Raising a lower bound a few operators at a time: 4 electrons in 4 orbitals of the acetaldehyde enolate with its C2–H6 bond stretched to 1.35 Å

The acetaldehyde enolate (C₂H₃O⁻, SMILES C=C[O-], with its heavy atoms numbered from the left), with its C2–H6 bond stretched from 1.14 to 1.35 Å. Bond lengths in Å: C2–O 1.26. We keep 4 electrons in 4 localized RHF/cc-pVDZ orbitals, and freeze the other 20. Filled in the mean field: 1 = σ(C2–H6), 2 = π(C1–C2). Empty: 3 = π*(C1–C2–O), 4 = σ*(C2–H6).

Let a_p and b_p remove an up and a down electron from orbital p, and E_pq = a_p†a_q + b_p†b_q. Then H = Σ h_pq E_pq + ½ Σ (pq|rs) (E_pq E_rs − δ_qr E_ps) is defined by these rounded integrals, with h_pq = h_qp and (pq|rs) = (qp|rs) = (rs|pq). Any others are set to zero. That can drop small repulsion integrals, apart from their mean field, which we add to h. With that and the rounding, this H is only a model of the active space. Energies are in millihartree.
h11 = −1530, h22 = −1175, h33 = −917, h44 = −945, h14 = −116, h23 = 96
(11|11) = 603, (11|22) = 299, (11|33) = 378, (11|44) = 560, (22|22) = 458, (22|33) = 411, (22|44) = 321, (33|33) = 496, (33|44) = 428, (44|44) = 582
(12|12) = 7, (13|13) = 20, (14|14) = 148, (23|23) = 100, (24|24) = 7, (34|34) = 23
(11|14) = −4, (11|23) = −74, (22|14) = 63, (22|23) = 42, (33|14) = 106, (33|23) = −53, (44|14) = 39, (44|23) = −90
(12|13) = −11, (12|24) = 6, (12|34) = −10, (13|24) = −10, (13|34) = 19, (14|23) = −34, (24|34) = −11

E₀ is the lowest energy of this finite-basis H for N↑ = 2 up and N↓ = 2 down electrons. Write u_p = a_p†a_p and d_p = b_p†b_p for the occupations. ⟨H⟩ is linear in the moments, the expectation values of normal-ordered products, which make up the reduced density matrices (RDMs). As H is real, we can take the state to be real, so that a product and its adjoint have the same moment. We also average every state over exchanging up and down, so that ⟨d1⟩ = ⟨u1⟩ and so on. Minimizing ⟨H⟩ over all values of the moments that meet a chosen set of necessary conditions is a semidefinite program, and gives a lower bound (the variational 2-RDM method, or bootstrap).

The N-representability conditions that we impose are:
- Sum rules: ⟨(N↑ − 2)X⟩ = ⟨(N↓ − 2)X⟩ = 0, where X is 1, a_p†a_q or b_p†b_q.
- Products of occupations have the moments of some probability distribution over determinants. Any other moment has the box bounds ±0.5.
- The square O†O has ⟨O†O⟩ ≥ 0 for every real combination O of the operators in a chosen basis, so that their moment matrix ⟨A†B⟩ is positive semidefinite. It has a block for each way of changing N↑ and N↓, up to exchanging them: a†a (with b†b and 1), a†b, aa, ba, a†a†, a†b†, a and a†. Complete blocks give the P (pair), Q (hole pair) and G (particle–hole) conditions.

This H is small enough to diagonalize, so we do that first. To make a trial state, we take the main kets of the exact lowest state, and optimize and round their amplitudes. This trial state, which we don't normalize, gives an upper bound. In its kets, pq creates the singlet pair a_p†b_q† + a_q†b_p†, and pp creates a_p†b_p†.
ψ = 200|11 22⟩ − 24|11 33⟩ − 23|22 44⟩ − 6|11 23⟩ − 3|12 34⟩ + 3|33 44⟩ + 2|14 23⟩ − 2|22 33⟩
Its energy is U ≈ −3199.202, and its correlation energy, counted from its first ket, is 32. The orbitals hold 1.97, 1.97, 0.03 and 0.03 electrons. By the gap we mean U minus the lower bound, and by a gain or loss a rise or fall of the lower bound. We also solve with complete blocks beforehand, and use that bound and E₀ to judge our progress and decide when to stop.

We start with these operators in the basis:
Complete blocks: a†b
The bound is then −3425.8.

At each step we look for single operators or small groups that would rule out the current minimizer, and shortlist them, mainly by cheap estimates that use ψ. We try each candidate by solving again, and keep the one that raises the bound most per operator. Those that we show or work through are picked afterwards: the winner, and a sample that favours large gains and violations. Choices are made before rounding, and ties or very near ties are broken arbitrarily. Gains, losses and computed bounds follow from the rounded gaps, so a very small gain or loss shows as zero. Moments, matrix entries, weights and other diagnostics are each rounded from unrounded values, so they can disagree in the last digits, or show as zero when small. Numbers are computed in floating point unless they are called proved. Proved bounds are rounded outwards, and the windows between them come from the printed numbers, as do percentages. By the minimizer we mean the optimal moments, taken near their analytic centre if they aren't unique.

The dual solution is a certificate: it writes ⟨H⟩ as the bound plus nonnegative terms, such as weighted squares. A term's slack is its value in ψ, so the slacks add up to the gap and show where the bound, or ψ, falls short. In a tight certificate, an operator's square can therefore have a large weight only if the operator nearly annihilates ψ. A certificate's split into squares isn't unique, so squares that we quote in different places can come from different splits. In tables, O combines the new operators, and perhaps some already in the basis, so that its square has a negative average at the minimizer.

Step 1. The gap is 226.6. We try 22 candidates, and show 7.
Terms with most slack, taking at most one from each block: 96(0.5 + ⟨a1†a3†a4a2⟩) has 49; 96(0.5 + ⟨a1†a2†a4a3⟩) has 47.
The off-diagonal moments that lower the minimizer's energy most, relative to ψ, are ⟨u3a1†a4⟩ = −0.5 (0.00 in ψ; coefficient 348 in ⟨H⟩, counting every term with this moment), ⟨u4a2†a3⟩ = 0.47 (0.00 in ψ; coefficient −316 in ⟨H⟩) and ⟨a1†a3†a4a2⟩ = −0.5 (0.01 in ψ; coefficient 96 in ⟨H⟩).
add | O | ⟨O†O⟩ | in ψ | gain
a1†a4, a2†a3, a3†a2 | a1†a4 − 0.8 a2†a3 − 0.3 a3†a2 | −1.0 | 0.12 | 89.2
a2†a1, a2†a4, a3†a4 | a2†a1 + a2†a4 + a3†a4 | −2.7 | 0.04 | 123.3
b1†b4, b2†b3 | b1†b4 − b2†b3 | −1.0 | 0.04 | 47.6
a2a1, a3a1, a4a2 | a3a1 + a4a2 + 0.6 a2a1 | −1.9 | 0.36 | 126.1
a3a1, a4a2, a4a3 | a3a1 + a4a2 − a4a3 | −2.9 | 0.04 | 136.3
a3a1, a4a3 | a3a1 − a4a3 | −1.0 | 0.02 | 59.3
a1†a2†, a1†a3†, a2†a4† | a1†a2† + a1†a3† + a2†a4† | −2.9 | 0.04 | 136.3
We keep a3a1, a4a2 and a4a3. Since a3a1 takes an electron from the nearly empty π*(C1–C2–O), it nearly annihilates ψ, and its square averages to only 0.015 there. The new certificate has a3a1 in the square of a3a1 − 0.86 a4a3 + 0.69 a4a2, with weight 70, and its cross terms with a3a1 supply 120 of the coefficient 348 of ⟨u3a1†a4⟩ in ⟨H⟩.

Step 2. The gap is 90.3. We try 22 candidates, and show 8.
Terms with most slack: 96(0.5 + ⟨a1†a2†a4a3⟩) has 47; the square of a1†b4 − 0.34 a2†b3 − 0.29 a4†b1 + 0.12 a3†b2 + … with weight 443 has 15.
Off the diagonal, the energy is lowered most by ⟨a1†a2†a4a3⟩ = −0.5 (−0.01 in ψ; coefficient 96 in ⟨H⟩), ⟨a1†b1†b4a4⟩ = −0.26 (−0.11 in ψ; coefficient 296 in ⟨H⟩) and ⟨a2†b2†b3a3⟩ = −0.26 (−0.12 in ψ; coefficient 200 in ⟨H⟩).
The minimizer has ⟨a1†a2†a4a3⟩ = −0.5 (−0.01 in ψ; coefficient 96 in ⟨H⟩), ⟨u1u2⟩ = 0.85 and ⟨u3u4⟩ = 0.00. For O = a4a3 + 0.5 a2a1,
⟨O†O⟩ = ⟨u3u4⟩ + 0.25⟨u1u2⟩ + ⟨a1†a2†a4a3⟩ = 0.00 + 0.21 − 0.50 = −0.29, against 0.23 in ψ.
Adding a2a1 would constrain ⟨a1†a2†a4a3⟩, whose box-bound term has slack 47. It gains 41.1.
Other candidates:
add | O | ⟨O†O⟩ | in ψ | gain
a1†a3, a4†a2 | a1†a3 + 0.5 a4†a2 | −0.20 | 0.23 | 21.4
a2†a3, a4†a1 | a2†a3 − 0.5 a4†a1 | −0.28 | 0.25 | 38.0
b1†b4, b3†b2 | b1†b4 − 0.5 b3†b2 | −0.28 | 0.25 | 40.5
b1a1, b4a4 | b4a4 + 0.3 b1a1 | −0.073 | 0.034 | 20.9
a1†a2†, a3†a4† | a1†a2† + 0.5 a3†a4† | −0.28 | 0.23 | 41.0
a1†b1†, a4†b4† | a1†b1† + 0.3 a4†b4† | −0.073 | 0.034 | 21.5
a1†b4†, a4†b1† | a1†b4† + a4†b1† | −0.14 | 0.003 | 15.4
We keep a2a1, which takes a pair from σ(C2–H6) and π(C1–C2). The new certificate has a2a1 in the square of a4a3 + 0.11 a2a1 + 0.11 a4a2 + 0.09 a3a1, with weight 423, and its cross terms with a2a1 supply all of the coefficient 96 of ⟨a1†a2†a4a3⟩ in ⟨H⟩.

If a square averages to −v at the minimizer, forcing it up to zero should raise the bound by about kv²/2, where k is its stiffness. A new operator often gains more than that, since it allows other squares too. One extra solve gives the stiffness of every square: 1/k = gᵀ(∇²Φ)⁻¹g, where g is the gradient of that average with respect to the independent moments, and Φ = −μ Σ log det is the interior-point solver's barrier, summed over the blocks and scalar inequalities, at the central path's point with μ = gap/200. These estimates can be a poor guide, so we leave them out at steps where box bounds account for much of the gap, and out of a step's table, or its set of worked examples, if that has an estimate far above the gap.

Step 3. The gap is 49.2. We try 22 candidates, and show 9.
Off the diagonal, the energy is lowered most by ⟨a1†b1†b4a4⟩ = −0.25 (−0.11 in ψ; coefficient 296 in ⟨H⟩), ⟨a2†b2†b3a3⟩ = −0.26 (−0.12 in ψ; coefficient 200 in ⟨H⟩) and ⟨a1†b4†b1a4⟩ = −0.06 (0.00 in ψ; coefficient 296 in ⟨H⟩).
The minimizer has ⟨a1†b1†b4a4⟩ = −0.25 (−0.11 in ψ; coefficient 296 in ⟨H⟩), ⟨u1u4⟩ = 0.061 (0.00 in ψ), ⟨u1⟩ = 0.93 and ⟨u4⟩ = 0.071. For O = a1†a4 + 0.3 b4†b1,
⟨O†O⟩ = [⟨u4⟩ − ⟨u1u4⟩] + 0.09[⟨u1⟩ − ⟨u1u4⟩] + 0.6⟨a1†b1†b4a4⟩ = 0.010 + 0.078 − 0.150 = −0.062, against 0.035 in ψ.
Adding a1†a4 and b4†b1 would give the enlarged matrix the lowest eigenvalue −0.059, whose eigenvector's square has stiffness 6000, which suggests a gain of 10. They gain 13.2.
Other candidates:
add | lowest eigenvector of the enlarged matrix | eigenvalue −v | eigenvector's square in ψ | k | kv²/2 | gain
a1†a4, a4†a1, b1†b4 | 0.8 b1†b4 + 0.5 a1†a4 + 0.2 a4†a1 | −0.092 | 0.020 | 2300 | 10 | 14.7
a1†a4, b1†b4, b4†b1 | 0.8 a1†a4 + 0.5 b1†b4 + 0.2 b4†b1 | −0.092 | 0.020 | 2300 | 10 | 14.7
a4†a1, b1†b4 | b1†b4 + 0.3 a4†a1 | −0.059 | 0.024 | 6000 | 10 | 13.2
b1a1, b4a4 | b4a4 + 0.3 b1a1 | −0.059 | 0.023 | 6100 | 11 | 14.7
b2a2, b3a2, b2a3 | 0.7 b3a2 + 0.7 b2a3 + 0.1 b2a2 | −0.061 | 0.0081 | 5900 | 11 | 8.9
a1†b1†, a4†b4† | a1†b1† + 0.3 a4†b4† | −0.059 | 0.023 | 6100 | 11 | 14.4
a2†b2†, a2†b3† | 0.8 a2†b3† + 0.6 a2†b2† | −0.017 | 0.0027 | 17000 | 2.5 | 3.5
a2†b2†, a3†b3† | a2†b2† + 0.3 a3†b3† | −0.059 | 0.024 | 6000 | 10 | 13.7
We keep b1a1 and b4a4. To see why b4a4 and b1a1 go together, note that b4a4|22 44⟩ = b1a1|11 22⟩. These kets have amplitudes −23 and 200 in ψ, so they cancel in b4a4 + 0.12 b1a1. Its square averages to 0.00005 in ψ, against 0.013 for b4a4 alone. The new certificate has b1a1 in the square of b4a4 + 0.18 b1a1, with weight 660, and its cross terms with b1a1 supply 242 of the coefficient 296 of ⟨a1†b1†b4a4⟩ in ⟨H⟩.

Step 4. The gap is 34.5. We try 22 candidates, and show 10.
Slack in each block or other part of the certificate, leaving out any that rounds to zero: determinants 0.5, a†b 22.0, aa 8.9, ba 3.1.
Terms with most slack: the square of a1†b3 − 0.58 a4†b3 − 0.47 a2†b4 + 0.32 a2†b1 + … with weight 213 has 9; the square of a4a3 − 0.19 a3a1 + 0.16 a2a1 − 0.11 a4a2 with weight 307 has 7.
Off the diagonal, the energy is lowered most by ⟨a1†b1†b4a4⟩ = −0.18 (−0.11 in ψ; coefficient 296 in ⟨H⟩), ⟨a1†b2†b3a4⟩ = 0.15 (0.02 in ψ; coefficient −136 in ⟨H⟩) and ⟨a1†a2†a4a3⟩ = −0.16 (−0.01 in ψ; coefficient 96 in ⟨H⟩).
The minimizer has ⟨a1†b1†b4a4⟩ = −0.176 (−0.11 in ψ; coefficient 296 in ⟨H⟩), ⟨a1†b1†b3a3⟩ = −0.068 (−0.01 in ψ; coefficient 40 in ⟨H⟩), ⟨u1d1⟩ = 0.96, ⟨u3d3⟩ = 0.032, ⟨u4d4⟩ = 0.032 and ⟨a3†b3†b4a4⟩ = −0.004. For O = b4a4 + 0.5 b3a3 + 0.2 b1a1,
⟨O†O⟩ = ⟨u4d4⟩ + 0.25⟨u3d3⟩ + 0.04⟨u1d1⟩ + ⟨a3†b3†b4a4⟩ + 0.4⟨a1†b1†b4a4⟩ + 0.2⟨a1†b1†b3a3⟩ = 0.0320 + 0.0080 + 0.0384 − 0.0040 − 0.0704 − 0.0136 = −0.0096, against 0.010 in ψ.
Adding b3a3 would give eigenvalue −0.0072 and stiffness 23000, so we expect 0.6. It gains 1.6.
Other candidates:
add | eigenvector | −v | in ψ | k | kv²/2 | gain
a2†a3, a4†a1, b1†b4, b3†b2 | 0.7 b1†b4 − 0.7 a2†a3 − 0.2 b3†b2 + 0.2 a4†a1 | −0.080 | 0.037 | 5500 | 18 | 15.3
a2†a3, b1†b4, b3†b2 | 0.7 a2†a3 − 0.7 b1†b4 + 0.2 b3†b2 | −0.027 | 0.029 | 21000 | 7.7 | 8.3
a4†a1, b1†b4, b3†b2 | b1†b4 + 0.2 a4†a1 − 0.2 b3†b2 | −0.028 | 0.027 | 34000 | 13 | 10.6
b4a1, b3a2 | 0.7 b3a2 − 0.7 b4a1 − 0.1 b4a4 + … | −0.022 | 0.0010 | 15000 | 3.6 | 2.7
b2a2, b3a3 | 0.7 b3a3 + 0.7 b4a4 + 0.2 b2a2 + 0.2 b1a1 | −0.035 | 0.016 | 4200 | 2.6 | 2.9
b3a2 | 0.7 b4a4 − 0.7 b3a2 + 0.1 b1a1 | −0.0057 | 0.0031 | 32000 | 0.5 | 1.0
b2a3 | 0.7 b4a4 − 0.7 b2a3 + 0.1 b1a1 | −0.0057 | 0.0031 | 32000 | 0.5 | 1.0
a1†b4†, a2†b3†, a3†b2†, a4†b1† | 0.5 a1†b4† + 0.5 a4†b1† − 0.5 a2†b3† − 0.5 a3†b2† | −0.024 | 0.0016 | 8000 | 2.3 | 2.7
a3†b2†, a4†b1† | 0.7 a4†b1† − 0.7 a3†b2† | −0.021 | 0.0009 | 16000 | 3.5 | 2.5
We keep a2†a3, a4†a1, b1†b4 and b3†b2. Note that b1†b4|22 44⟩ = a4†a1|11 22⟩. These kets have amplitudes −23 and 200 in ψ, so they cancel in b1†b4 + 0.12 a4†a1. Its square averages to 0.00076 in ψ, against 0.014 for b1†b4 alone. The new certificate has a4†a1 in the square of b1†b4 − 0.35 a2†a3 + 0.16 a4†a1 − 0.07 b3†b2, with weight 432, and its cross terms with a4†a1 supply 134 of the coefficient 296 of ⟨a1†b1†b4a4⟩ in ⟨H⟩.

Step 5. The gap is 19.23. We try 25 candidates, and show 10.
Terms with most slack: the square of a1†b3 − 0.52 a4†b3 − 0.43 a2†b4 − 0.21 a3†b4 + … with weight 253 has 7.3; the square of a3a1 − 0.53 a4a3 + 0.45 a4a2 + 0.06 a2a1 with weight 107 has 2.6.
(a) The minimizer has ⟨a2†b2†b3a3⟩ = −0.165 (−0.12 in ψ; coefficient 200 in ⟨H⟩), ⟨u1⟩ = 0.97, ⟨u2⟩ = 0.97, ⟨u3⟩ = 0.0306, ⟨u2u3⟩ = 0.0024, ⟨u1a2†a3⟩ = −0.049 and ⟨d1a2†a3⟩ = −0.05. For O = a2†a3 + 0.17 b3†b2 + 0.06 u1,
⟨O†O⟩ = [⟨u3⟩ − ⟨u2u3⟩] + 0.0289[⟨u2⟩ − ⟨u2u3⟩] + 0.0036⟨u1⟩ + 0.34⟨a2†b2†b3a3⟩ + 0.12⟨u1a2†a3⟩ + 0.0204⟨d1a2†a3⟩ = 0.0282 + 0.0280 + 0.0035 − 0.0561 − 0.0059 − 0.0010 = −0.0033, against 0.0040 in ψ.
Adding u1 would give eigenvalue −0.0038 and stiffness 68000, so we expect 0.49. It gains 0.78.
(b) The minimizer has ⟨a1†b4†b3a2⟩ = 0.017 (0.000 in ψ; coefficient −40 in ⟨H⟩), ⟨u4⟩ = 0.026 (0.014 in ψ), ⟨u1⟩ = 0.975, ⟨u2⟩ = 0.969, ⟨u1d4⟩ = 0.001 and ⟨u2d3⟩ = 0.001. For O = a1†b4† − a2†b3†,
⟨O†O⟩ = [1 − ⟨u1⟩ − ⟨u4⟩ + ⟨u1d4⟩] + [1 − ⟨u2⟩ − ⟨u3⟩ + ⟨u2d3⟩] − 2⟨a1†b4†b3a2⟩ = 0.000 + 0.001 − 0.034 = −0.033, against 0.0019 in ψ.
Adding a1†b4† and a2†b3† would give eigenvalue −0.016 and stiffness 19000, so we expect 2.4. They gain 1.82.
(c) The minimizer has ⟨a1†b2†b3a4⟩ = 0.130 (0.02 in ψ; coefficient −136 in ⟨H⟩), ⟨a1†b1†b4a4⟩ = −0.149 (−0.11 in ψ; coefficient 296 in ⟨H⟩), ⟨u1u4⟩ = 0.003 and ⟨a1†a3†a4a2⟩ = 0.00. For O = b1†b4 + 0.2 a4†a1 − 0.1 a3†a2,
⟨O†O⟩ = [⟨u4⟩ − ⟨u1u4⟩] + 0.04[⟨u1⟩ − ⟨u1u4⟩] + 0.01[⟨u2⟩ − ⟨u2u3⟩] + 0.4⟨a1†b1†b4a4⟩ − 0.2⟨a1†b2†b3a4⟩ + 0.04⟨a1†a3†a4a2⟩ = 0.0230 + 0.0389 + 0.0097 − 0.0596 − 0.0260 + 0.0000 = −0.0140, against 0.013 in ψ.
Adding a3†a2 would give eigenvalue −0.017 and stiffness 38000, so we expect 5.5. It gains 6.68.
Gains from other candidates: a1†a4 and b4†b1 → 8.66; a3†a2 and b2†b3 → 8.40; b2†b3 → 1.95; d3 → 0.70; b4a1 and b3a2 → 2.09; b3a3 → 0.88; b1a4 → 0.24.
We keep a3†a2, which moves an electron from π(C1–C2) to π*(C1–C2–O). The new certificate has a3†a2 in the square of b1†b4 − 0.19 a2†a3 + 0.14 a4†a1 − 0.07 a3†a2 + …, with weight 688, and its cross terms with a3†a2 supply −98 of the coefficient −136 of ⟨a1†b2†b3a4⟩ in ⟨H⟩.

Step 6. The gap is 12.55. We try 24 candidates, and show 12.
Terms with most slack: the square of a1†b3 − 0.72 a4†b3 − 0.36 a2†b4 + 0.16 a2†b1 + … with weight 186 has 3.1; the square of a3a1 − 0.7 a4a3 + 0.51 a4a2 + 0.04 a2a1 with weight 82 has 2.0; the square of b1†b4 − 0.19 a2†a3 + 0.14 a4†a1 − 0.07 a3†a2 + … with weight 688 has 2.0.
(a) The minimizer has ⟨a1†a3†a4a2⟩ = −0.010 (0.006 in ψ; coefficient 96 in ⟨H⟩), ⟨a2†b2†b3a3⟩ = −0.165 (−0.12 in ψ; coefficient 200 in ⟨H⟩), ⟨a1†b2†b3a4⟩ = 0.067 (0.02 in ψ; coefficient −136 in ⟨H⟩), ⟨u2⟩ = 0.97, ⟨u3⟩ = 0.033, ⟨u4⟩ = 0.026, ⟨u1u4⟩ = 0.004 and ⟨u2u3⟩ = 0.004. For O = a2†a3 − 0.7 a1†a4 + 0.2 b3†b2,
⟨O†O⟩ = [⟨u3⟩ − ⟨u2u3⟩] + 0.49[⟨u4⟩ − ⟨u1u4⟩] + 0.04[⟨u2⟩ − ⟨u2u3⟩] + 1.4⟨a1†a3†a4a2⟩ + 0.4⟨a2†b2†b3a3⟩ − 0.28⟨a1†b2†b3a4⟩ = 0.029 + 0.011 + 0.039 − 0.014 − 0.066 − 0.019 = −0.020, against 0.016 in ψ.
Adding a1†a4 would give eigenvalue −0.016 and stiffness 6100, so we expect 0.78. It gains 1.65.
(b) The minimizer has ⟨a1†b2†b3a4⟩ = 0.07 (0.02 in ψ; coefficient −136 in ⟨H⟩) and ⟨a1†a3†a4a2⟩ = −0.010 (0.006 in ψ; coefficient 96 in ⟨H⟩). For A = b2†b3, B = b1†b4, C = a3†a2 and D = a4†a1,
⟨A†A⟩ = ⟨u3⟩ − ⟨u2u3⟩ = 0.029
⟨A†B⟩ = −⟨a1†a3†a4a2⟩ = 0.010, ⟨B†B⟩ = ⟨u4⟩ − ⟨u1u4⟩ = 0.022
⟨A†C⟩ = ⟨a2†b2†b3a3⟩ = −0.17, ⟨B†C⟩ = ⟨a1†b2†b3a4⟩ = 0.07, ⟨C†C⟩ = ⟨u2⟩ − ⟨u2u3⟩ = 0.96
⟨A†D⟩ = ⟨a1†b2†b3a4⟩ = 0.07, ⟨B†D⟩ = ⟨a1†b1†b4a4⟩ = −0.13, ⟨C†D⟩ = −⟨a1†a3†a4a2⟩ = 0.01, ⟨D†D⟩ = ⟨u1⟩ − ⟨u1u4⟩ = 0.97
So O = A − 0.9B + 0.2C − 0.2D has ⟨O†O⟩ = −0.063, against 0.010 in ψ.
Adding b2†b3 would give eigenvalue −0.032 and stiffness 4300, so we expect 2.2. It gains 1.72.
Gains from other candidates: the constant → 0.47; u1 → 0.51; a1†a4 and b4†b1 → 2.96; u3 → 1.18; d2 → 0.92; d3 → 0.73; b4a1 → 0.65; b2a2 → 0.69; b2a2 and b3a3 → 2.68; a1†b1†, a3†b2† and a4†b1† → 1.88.
We keep b2†b3, which moves an electron from π*(C1–C2–O) to π(C1–C2). Note that b2†b3|11 33⟩ = a3†a2|11 22⟩. These kets have amplitudes −24 and 200 in ψ, so they cancel in b2†b3 + 0.12 a3†a2. Its square averages to 0.0016 in ψ, against 0.016 for b2†b3 alone. The new certificate has b2†b3 in the square of b2†b3 − 0.7 b1†b4 + 0.19 a3†a2 − 0.15 a4†a1 + …, with weight 133, and its cross terms with b2†b3 supply 51 of the coefficient 200 of ⟨a2†b2†b3a3⟩ in ⟨H⟩.

Step 7. The gap is 10.83. We try 22 candidates, and show 10.
Off the diagonal, the energy is lowered most by ⟨a1†a4⟩ = 0.020 (−0.001 in ψ; coefficient −464 in ⟨H⟩), ⟨a2†a3⟩ = −0.049 (−0.026 in ψ; coefficient 384 in ⟨H⟩) and ⟨a2†b2†b3a3⟩ = −0.15 (−0.12 in ψ; coefficient 200 in ⟨H⟩).
add | eigenvector | −v | in ψ | k | kv²/2 | gain
u1 | 0.7 b2†b3 + 0.6 a2†a3 − 0.3 b1†b4 + 0.1 u1 + … | −0.0084 | 0.0071 | 38000 | 1.3 | 1.99
u2 | 0.7 b2†b3 + 0.6 a2†a3 − 0.4 b1†b4 + 0.09 u2 + … | −0.0074 | 0.0064 | 41000 | 1.1 | 1.87
d1 | 0.7 b2†b3 + 0.6 a2†a3 − 0.3 b1†b4 + 0.1 d1 + … | −0.0086 | 0.0072 | 38000 | 1.4 | 2.04
d2 | 0.7 b2†b3 + 0.6 a2†a3 − 0.4 b1†b4 + 0.09 d2 + … | −0.0080 | 0.0069 | 36000 | 1.2 | 2.03
d3 | 0.9 b1†b4 + 0.4 d3 + 0.1 a4†a1 − 0.1 b2†b3 + … | −0.0051 | 0.0034 | 240000 | 3.1 | 1.74
b2a2, b3a3 | 0.7 b3a3 + 0.7 b4a4 + 0.2 b2a2 + 0.1 b1a1 | −0.039 | 0.010 | 4700 | 3.6 | 2.94
b3a3 | 0.8 b4a4 + 0.5 b3a3 + 0.2 b1a1 | −0.013 | 0.0071 | 18000 | 1.5 | 1.14
b1a4 | 0.8 b4a4 − 0.6 b1a4 + 0.1 b1a1 | −0.0025 | 0.0014 | 66000 | 0.21 | 0.45
a1†b4†, a2†b3† | 0.7 a1†b4† − 0.7 a2†b3† | −0.0081 | 0.00094 | 79000 | 2.6 | 1.58
a3†b2†, a4†b1† | 0.7 a4†b1† − 0.7 a3†b2† | −0.0081 | 0.00094 | 79000 | 2.6 | 1.58
We keep d1, which counts the down electrons in σ(C2–H6). The new certificate has d1 in the square of b2†b3 − 0.71 b1†b4 + 0.55 a2†a3 − 0.15 a4†a1 + 0.07 d1 + …, with weight 235, and its cross terms with d1 supply −4.8 of the coefficient −16 of ⟨d1a1†a4⟩ in ⟨H⟩.

Step 8. The gap is 8.79. We try 22 candidates, and show 8.
Terms with most slack: the square of a1†b3 − 0.57 a4†b3 − 0.23 a2†b4 − 0.09 a3†b1 + … with weight 180 has 2.1; the square of b1†b4 − 0.73 b2†b3 − 0.46 a2†a3 + 0.17 a4†a1 + … with weight 306 has 1.3; the square of a3a1 − 0.68 a4a2 − 0.56 a4a3 + … with weight 84 has 1.1.
add | eigenvector | −v | in ψ | k | kv²/2 | gain
1 | 0.8 b2†b3 + 0.4 d1 + 0.4 a2†a3 − 0.3 + … | −0.0041 | 0.0031 | 170000 | 1.4 | 1.04
u1 | 0.6 b2†b3 + 0.4 d1 − 0.4 u1 − 0.4 a2†a3 + … | −0.0028 | 0.00059 | 55000 | 0.22 | 0.40
a1†a4, u3, b4†b1 | 0.7 a1†a4 + 0.6 b1†b4 + 0.4 u3 + 0.1 b4†b1 + … | −0.012 | 0.0035 | 35000 | 2.5 | 3.04
d3 | 0.9 b1†b4 + 0.4 d3 + 0.1 a4†a1 − 0.1 a2†a3 + … | −0.0054 | 0.0031 | 230000 | 3.4 | 1.58
b4†b1 | 0.7 b2†b3 + 0.7 a2†a3 + 0.1 a3†a2 − 0.04 b4†b1 + … | −0.0018 | 0.0021 | 270000 | 0.44 | 0.45
b2a2, b3a3 | 0.7 b4a4 + 0.7 b3a3 + 0.2 b2a2 + 0.1 b1a1 | −0.038 | 0.0088 | 5100 | 3.7 | 2.59
b3a3 | 0.8 b4a4 + 0.6 b3a3 + 0.2 b1a1 | −0.014 | 0.0074 | 19000 | 1.9 | 0.98
a3†b2†, a4†b1† | 0.7 a4†b1† − 0.7 a3†b2† | −0.0076 | 0.00094 | 89000 | 2.6 | 1.36
We keep d3, which counts the down electrons in π*(C1–C2–O).

Step 9. The gap is 7.21. We try 22 candidates, and show 10.
Slack by part: determinants 0.1, a†a 1.1, a†b 5.2, aa 0.8.
Off the diagonal, the energy is lowered most by ⟨a1†b1†b4a4⟩ = −0.125 (−0.113 in ψ; coefficient 296 in ⟨H⟩), ⟨a2†b2†b3a3⟩ = −0.135 (−0.118 in ψ; coefficient 200 in ⟨H⟩), ⟨a1†b1†b3a3⟩ = −0.08 (−0.01 in ψ; coefficient 40 in ⟨H⟩) and ⟨a1†a4⟩ = 0.004 (−0.001 in ψ; coefficient −464 in ⟨H⟩).
add | eigenvector | −v | in ψ | k | kv²/2 | gain
a1†a4 | 0.7 b1†b4 + 0.4 a2†a3 + 0.4 a1†a4 + 0.4 b2†b3 + … | −0.0033 | 0.0016 | 94000 | 0.51 | 0.68
u3 | 0.9 b1†b4 + 0.4 u3 − 0.2 d3 + 0.1 a4†a1 + … | −0.0016 | 0.0010 | 70000 | 0.09 | 0.21
u4 | 0.7 b2†b3 + 0.5 a2†a3 − 0.4 u4 + 0.3 b1†b4 + … | −0.0026 | 0.0032 | 38000 | 0.13 | 0.35
b4†b1 | 0.7 b2†b3 + 0.7 a2†a3 + 0.1 a3†a2 − 0.04 b4†b1 + … | −0.0017 | 0.0013 | 300000 | 0.43 | 0.48
b4a1 | 0.9 b4a4 − 0.4 b4a1 + 0.1 b1a1 | −0.00075 | 0.00046 | 130000 | 0.04 | 0.04
b2a2, b3a3 | 0.7 b4a4 + 0.7 b3a3 + 0.1 b2a2 + 0.1 b1a1 | −0.036 | 0.0074 | 5500 | 3.6 | 2.27
b3a2 | 0.8 b4a4 − 0.6 b3a2 + 0.09 b1a1 | −0.0061 | 0.00079 | 32000 | 0.60 | 0.41
b3a3 | 0.8 b4a4 + 0.6 b3a3 + 0.1 b1a1 | −0.014 | 0.0074 | 18000 | 1.8 | 0.83
a1†b1†, a2†b2†, a3†b3† | 0.8 a2†b2† + 0.6 a1†b1† + 0.2 a3†b3† | −0.015 | 0.0085 | 1500 | 0.17 | 0.08
a3†b2†, a4†b1† | 0.7 a3†b2† − 0.7 a4†b1† | −0.0067 | 0.00095 | 99000 | 2.2 | 1.28
We keep b2a2 and b3a3. Note that b3a3|11 33⟩ = b2a2|11 22⟩. These kets have amplitudes −24 and 200 in ψ, so they cancel in b3a3 + 0.12 b2a2. Its square averages to 0.00010 in ψ, against 0.014 for b3a3 alone. The new certificate has b2a2 in the square of b3a3 + 0.48 b4a4 + 0.14 b2a2 + 0.11 b1a1, with weight 113, and its cross terms with b2a2 supply 31 of the coefficient 200 of ⟨a2†b2†b3a3⟩ in ⟨H⟩.

With 16 operators added, the bound is −3204.14 and the gap is 4.94. We stop here to keep the program small.

To judge what completing one block would gain, we can add up kv²/2 over the negative eigenvectors that it would have at the last minimizer:
block | lowest eigenvalue | Σ kv²/2 | gain
a†a | −0.012 | 1.4 | 2.85
aa | 0 | 0 | 0.00
ba | −0.015 | 2.5 | 1.27
a†a† | 0 | 0 | 0.00
a†b† | −0.016 | 2.8 | 1.40
Completing every block, which gives all of P, Q and G, would leave a gap of 1.356. Adding the T1 and T2 conditions as well, ⟨O†O + OO†⟩ ≥ 0 for every cubic O, would leave 0.198.

To see which of the first 8 choices still matter, we take each out of the final basis in turn:
operators | gain when added | loss if removed now
a3a1, a4a2, a4a3 | 136.3 | 2.40
a2a1 | 41.1 | 0.04
b1a1, b4a4 | 14.7 | 2.27
a2†a3, a4†a1, b1†b4, b3†b2 | 15.3 | 26.4
a3†a2 | 6.68 | 6.95
b2†b3 | 1.72 | 4.01
d1 | 2.04 | 1.68
d3 | 1.58 | 1.26

For a proof in whole numbers, we take the conditions that we chose, and leave out operators or split blocks wherever that loses little. We then search for whole numbers near their sum-of-squares certificate for 10⟨H⟩, by lattice reduction and simulated annealing, having found nothing good enough for 4⟨H⟩. Each Gram matrix Z below is given by its lower triangle. It is positive semidefinite, since in Gaussian elimination every pivot is positive, and so Σ Z_AB ⟨A†B⟩ ≥ 0.

b1†b4: 6516
b2†b3: −517 2386
a2†a3: −704 1604 1106
a4†a1: 837 −250 −212 122
d3: 708 −185 −161 101 90
a3†a2: −365 325 234 −70 −56 58
b3†b2: −268 220 161 −50 −40 40 28
d1: −90 141 98 −22 −17 22 15 9
Pivots: 6516, 2345, 7.9, 0.09, 6.0, 0.08, 0.04, 0.04

a1†b4: 4822
a2†b3: 226 3321
a2†b2: −41 −2825 2585
a1†b1: 1648 200 −70 2398
a4†b4: 726 220 −70 −1480 1908
a3†b3: −399 −941 644 −200 −230 469
a4†b1: −564 72 −79 −176 −92 19 69
a3†b2: 128 −362 303 20 0 102 −26 45
Pivots: 4822, 3310, 177, 1817, 31, 30, 0.010, 0.02

a1†b3: 1812
a4†b3: −633 465
a2†b4: 203 233 454
a3†b4: −422 275 140 385
a1†b2: −75 −74 −127 177 261
a2†b1: 220 23 154 0 −54 78
a3†b1: −88 42 6 28 0 −7 5
a4†b2: 59 −22 4 −13 0 7 −3 2
Pivots: 1812, 244, 53, 205, 3.5, 10, 0.02, 0.004

a4a3: 175
a4a2: −164 158
a3a1: 108 −107 76
Pivots: 175, 4.3, 1.6

b3a3: 1110
b4a4: 505 443
b2a2: 152 74 21
b1a1: 112 79 16 15
Pivots: 1110, 213, 0.08, 0.002

Sum rules: (N↑ − 2)(2280 a1†a4 − 2832 a2†a3 + 2828 b1†b4 − 3364 b2†b3)
Subtract the averages of all these from 10⟨H⟩. For example, these coefficients of 10⟨H⟩ split as follows:
⟨a2†a3⟩: 3840 = −80 (a†a) − 5640 (a†b) + 9560 (sum rules)
⟨u1a2†a3⟩: −2520 = 312 (a†a) − 2832 (sum rules)
⟨d1a2†a3⟩: −2960 = 240 (a†a) + 164 (a†b) − 3364 (sum rules)
⟨a1†b1†b4a4⟩: 2960 = 1674 (a†a) + 1128 (a†b) + 158 (ba)
⟨d2a2†a3⟩: 1680 = 5044 (a†b) − 3364 (sum rules)
⟨a2†b2†b3a3⟩: 2000 = 972 (a†a) + 724 (a†b) + 304 (ba)
The part of the remainder that has only occupations is −33281⟨u1⟩ − 26479⟨u2⟩ − 27989⟨u3⟩ − 32985⟨u4⟩ + 5840⟨u1u2⟩ + 7118⟨u1u3⟩ + 14878⟨u1u4⟩ + 8413⟨u1d1⟩ + 6319⟨u1d2⟩ + 9377⟨u1d3⟩ + 16091⟨u1d4⟩ + 9798⟨u2u3⟩ + 6122⟨u2u4⟩ + 7144⟨u2d2⟩ + 11586⟨u2d3⟩ + 6876⟨u2d4⟩ + 7925⟨u3u4⟩ + 4319⟨u3d3⟩ + 9410⟨u3d4⟩ + 7285⟨u4d4⟩.
Its lowest values on determinants, each averaged with its image under the exchange of up and down, are −32044 on u1u2d1d2, −32044 on u1u3d2d4, −32043 on u1u3d1d3, −32038 on u1u4d2d3, −32037 on u2u4d2d4 and −32035 on u3u4d3d4.
Every other moment cancels.
So E₀ ≥ −32044/10. The computed bound was −3204.14, so this shorter proof gives up 0.26.

With the trial state, we have proved −3204.40 ≤ E₀ ≤ −3199.20, a window of 5.20, or 16% of ψ's correlation energy. Our earlier diagonalization gave E₀ ≈ −3199.39, so the lower bound is off by 5.01 and the upper by 0.19.